Bounds from concavity in the depleted Kondo model on the chain with third-neighbour bonds at n = 4/3

Spin-½ electrons move on an infinite one-dimensional lattice with sites A and B in each cell. Each site i of kind B also has a localized spin ½, labelled i′. Each cell's bonds, with the far end's cell offset in brackets, are of two types:
  α (first neighbours): A–B, B–A(1), with t = 1
  β (third neighbours): A–B(1), B–A(2), with t = 0.5
Each site has four bonds.

  H = −Σ_bonds t T_ij + Σ_sites J_K S_i·S_i′,

with T_ij = Σ_σ (c†_iσ c_jσ + h.c.), n_i = n_i↑ + n_i↓ and S_i the spin at i. Here J_K = 0 on A; J_K = 4 on B. There are n = 4/3 electrons per site, or 8/3 per cell, and e is the ground-state energy per site. Let x = 4 be the value of J_K where it is not zero. What do energy bounds at other values of x prove about w = ⟨∂H/∂x⟩ per site, in any ground state at x = 4?

Bounds on e and w are rounded outwards (lower ones down, upper ones up), and a tiny safety margin can shift even round values. Gaps come from the printed numbers.

Here w = 0.5⟨S_i·S_i′ on B⟩, averaged over equivalent terms. The ground state at x = 4 is a trial state at any other x, so e(x) ≤ e(4) + (x − 4)w. A lower bound at a larger x therefore limits w from below, and one at a smaller x from above.

Lower bounds come from Anderson's argument. In a symmetry-averaged state equivalent terms have equal means, so one cell of H − μ Σ n_i has the same mean as any cluster operator h with the same total coefficient for each type of term. That mean is at least the lowest level of h over all particle numbers. The coefficients are optimized on the sites A0 B0 B1, and then on A0 A1 B1 A2 A3, there with T_ij and S_i·S_j allowed on further pairs, in 0.2 s a point. Sites are named by position, so B1 is site B of cell 1. Upper bounds are from matrix-product states of bond dimension up to 56. The gap between the two is given relative to the energy that the upper bound gains over uncorrelated sites, filled at random so as to minimize just the on-site terms.

At x = 4, with sites numbered from 1 as listed, the coefficients on three sites, at μ = 1.02, round to
  h = −2 T_12 − T_13 + 2.97 S_2·S_2′ + 1.03 S_3·S_3′ − 1.02 n_1 − 0.89 n_2 − 0.13 n_3.
With 0, 1, 2, … electrons the lowest levels are about 0.00, −4.39, −6.72, −7.770, −7.767, −6.66, −4.08. The proved minimum gives e ≥ [−7.7702 + 1.02 × 8/3]/2 ≥ −2.526. A separate certificate, not shown, has less rounded coefficients, and its own minimum over all particle numbers gives −2.524.

At x = 8, the coefficients on three sites, at μ = 0.43, round to
  h = −2 T_12 − T_13 + 5.5 S_2·S_2′ + 2.5 S_3·S_3′ − 0.43 n_1 − 0.32 n_2 − 0.11 n_3.
The levels are about 0.00, −5.30, −7.75, −8.470, −8.470, −6.35, −1.72. The proved minimum gives e ≥ [−8.4702 + 0.43 × 8/3]/2 ≥ −3.662.

The table's other lower bounds, including all those on 5 sites, come from separate certificates that are not shown. Unless stated otherwise, what follows uses the better lower bound in each row.
x | lower bound, 3 sites | lower bound, 5 sites | upper bound | uncorrelated sites | gap
0 | −2.001 | −1.566 | – | – | –
1 | −2.028 | −1.584 | – | – | –
2 | −2.128 | −1.650 | −1.380 | −0.750 | 43%
3 | −2.299 | −1.786 | – | – | –
4 | −2.524 | −1.994 | −1.905 | −1.500 | 22%
6 | −3.061 | −2.561 | – | – | –
8 | −3.662 | −3.224 | −3.212 | −3.000 | 5.7%
12 | −4.974 | −4.644 | – | – | –
16 | −6.364 | −6.107 | – | – | –

The chords from x = 4 are:
  to 0: w ≤ (−1.905 + 1.566)/4 ≤ −0.084
  to 1: w ≤ (−1.905 + 1.584)/3 ≤ −0.107
  to 2: w ≤ (−1.905 + 1.650)/2 ≤ −0.127
  to 3: w ≤ (−1.905 + 1.786) ≤ −0.119
  to 6: w ≥ (−2.561 + 1.905)/2 ≥ −0.328
  to 8: w ≥ (−3.224 + 1.905)/4 ≥ −0.330
  to 12: w ≥ (−4.644 + 1.905)/8 ≥ −0.343
  to 16: w ≥ (−6.107 + 1.905)/12 ≥ −0.351
So −0.328 ≤ w ≤ −0.127, from x = 6 and 2. The trial state has −0.293 (uncertified). With three sites the range is −0.372 to 0.024. The short chord to 3 is not the best, and over so small a step the gap 0.089 amounts to 0.089 in w.

At x = 2 the best chords go to 6 and 0: w ≥ (−2.561 + 1.380)/4 ≥ −0.296 and w ≤ (−1.380 + 1.566)/2 ≤ 0.093, against −0.224 in the trial state.
At x = 8 the best chords go to 12 and 6: w ≥ (−4.644 + 3.212)/4 ≥ −0.358 and w ≤ (−3.212 + 2.561)/2 ≤ −0.325, against −0.348 in the trial state.
Thus w falls by at least 0.029 from x = 2 to 8. Concavity also fills in the table: e(5) is at least the average of −1.994 and −2.561, so at least −2.278, and at most −1.905 + 1 × (−0.127) ≤ −2.032.